TM gap above band 3 of a hexagonal photonic crystal of round rods, with plane group p6mm

Light in the plane of an infinite crystal obeys −∇²E = (2πν)² εE, for the field perpendicular to the plane, where ν is 1 over the vacuum wavelength. The cell is spanned by two unit vectors 120° apart. With centres in fractional coordinates, ε = 9 in a disc of radius 0.26 centred at (0, 0); and ε = 2 elsewhere. Bound max ν₃(k) and min ν₄(k) over the Brillouin zone.

Bounds, including that on |k|, are rounded outwards (lower ones down, upper ones up). So are the percentages that bound gap/midgap, which come from the printed bounds on ν.

Wave vectors are listed in the reciprocal basis, so exp(2πi G·r) is periodic for integers G = (h, j), and |G|² = (4/3)[h² + hj + j²]. The discs fill f = π×0.26²/(√3/2) ≈ 0.24523 of the cell. So ε has mean 3.717 and Fourier coefficients 7 × f F S, where F = 2J₁(x)/x at x = 2π|G| × radius, and S is the mean of exp(−2πi G·r) over the centres. These are the first few, with each entry calculated from unrounded values:

G | G² | x | F | S | coefficient
(1, 0) | 4/3 | 1.89 | 0.616 | 1 | 1.058
(1, 1) | 4 | 3.27 | 0.143 | 1 | 0.246
(2, 0) | 16/3 | 3.77 | 0.013 | 1 | 0.022
(2, 1) | 28/3 | 4.99 | −0.131 | 1 | −0.225
(3, 0) | 12 | 5.66 | −0.116 | 1 | −0.199
(2, 2) | 16 | 6.53 | −0.044 | 1 | −0.076
(3, 1) | 52/3 | 6.80 | −0.019 | 1 | −0.033

Write [g] for a function's matrix in the kept plane waves. Ritz's method, with [ε], gives upper bounds. By Cauchy–Schwarz, multiplication by a positive g is at least the operator that is [1/g]⁻¹ on those waves and 0 on the rest. Apply that to g = c − ε, with a constant c > 9. The omitted waves then decouple and see ε = c. So replacing [ε] by c − [1/g]⁻¹ gives lower bounds, so long as each omitted wave has |k + G|² ≥ cν².

Symmetry and time reversal leave 1/12 of the zone, a triangle with corners Γ = (0, 0), M = (1/2, 0) and K = (1/3, 1/3). There |k| ≤ 0.667, so c = (least omitted |G| − 0.667)²/0.7², rounded down, serves up to ν = 0.7. Where a coarse search puts the edges:

waves | next G² | c | ν₃ at Γ | ν₄ at Γ | time
13 | 16/3 | 5.5 | ≤ 0.518, no lower bound | ≤ 0.533, no lower bound | 4 ms
43 | 52/3 | 24.9 | [0.4985, 0.5050] | [0.52784, 0.52830] | 10 ms
121 | 48 | 80 | [0.50335, 0.50419] | [0.528186, 0.528221] | 30 ms
349 | 388/3 | 233 | [0.50393, 0.50411] | [0.528210, 0.528215] | 0.3 s

With 349 waves, the symmetry points and corners have:

k | vacuum ν² | ν₃ | ν₄
Γ | 0, 4/3 (×6) | [0.503, 0.505] | [0.528, 0.529]
M | 1/3 (×2), 1 (×2) | [0.482, 0.483] | [0.574, 0.575]
K | 4/9 (×3), 16/9 (×3) | [0.389, 0.390] | [0.657, 0.658]

The quadratic form is convex in k. So on a triangle, the top Ritz value in the centre's three lowest states is greatest at a corner, and bounds ν₃ from above. Five triangles give ν₃ ≤ 0.5133:

corners | its ν there
Γ, (1/8, 0), (1/12, 1/12) | 0.5133, 0.5030, 0.5019
(1/12, 1/12), (1/4, 0), (1/6, 1/6) | 0.5026, 0.5013, 0.4821
(1/8, 0), (1/4, 0), (1/12, 1/12) | 0.5022, 0.4959, 0.5030
(1/6, 1/6), M, K | 0.4851, 0.5073, 0.3995
(1/4, 0), M, (1/6, 1/6) | 0.4997, 0.4909, 0.4837

For ν₄, take the lower-bound form, replace it by its tangent in k at the centre, and add a large penalty, of rank three, on its own three lowest states there. The least eigenvalue is then at most ν₄², and concave in k, so it's least at a corner. Five triangles give ν₄ ≥ 0.5188:

corners | its ν there
Γ, (1/8, 0), (1/12, 1/12) | 0.5188, 0.5574, 0.5634
(1/12, 1/12), (1/4, 0), (1/6, 1/6) | 0.5633, 0.5769, 0.6055
(1/8, 0), (1/4, 0), (1/12, 1/12) | 0.5584, 0.5819, 0.5617
(1/6, 1/6), M, K | 0.5988, 0.5432, 0.6427
(1/4, 0), M, (1/6, 1/6) | 0.5783, 0.5517, 0.5981

Now bisect the worst cell repeatedly, each half keeping its parent's bound if that is better.

triangles | max ν₃ ≤ | min ν₄ ≥ | gap/midgap ≥ | time
1 + 1 | 0.5730 | 0.4752 | not proved | 0.1 s
5 + 5 | 0.5133 | 0.5188 | 1.0% | 0.6 s
20 + 20 | 0.5042 | 0.5282 | 4.6% | 2.3 s
80 + 20 | 0.5042 | 0.5282 | 4.6% | 3.9 s

So 0.5042 < ν < 0.5282 has no TM mode. Conversely ν₃ ≥ 0.50393 at Γ and ν₄ ≤ 0.528215 there too, which encloses both edges and limits the ratio to 4.8%. Before rounding, the cutoff's uncertainty in those two levels makes up nearly all of the enclosures' combined width. Those two Ritz states hold 86% and 52% of their electric energy where ε = 9.

TE modes fill this gap: band 3 runs from below 0.396 at K to above 0.625 at Γ.

With 151 waves and other sizes:

radius | max ν₃ | min ν₄
0.215 | [0.568, 0.570] | [0.568, 0.570]
0.245 | [0.522, 0.524] | [0.528, 0.529]
0.275 | [0.485, 0.487] | [0.527, 0.528]
0.305 | [0.457, 0.458] | [0.521, 0.522]

Raising ε anywhere lowers every frequency, so 0.524 < ν < 0.527 stays free of TM modes even if each radius errs independently by up to 0.015.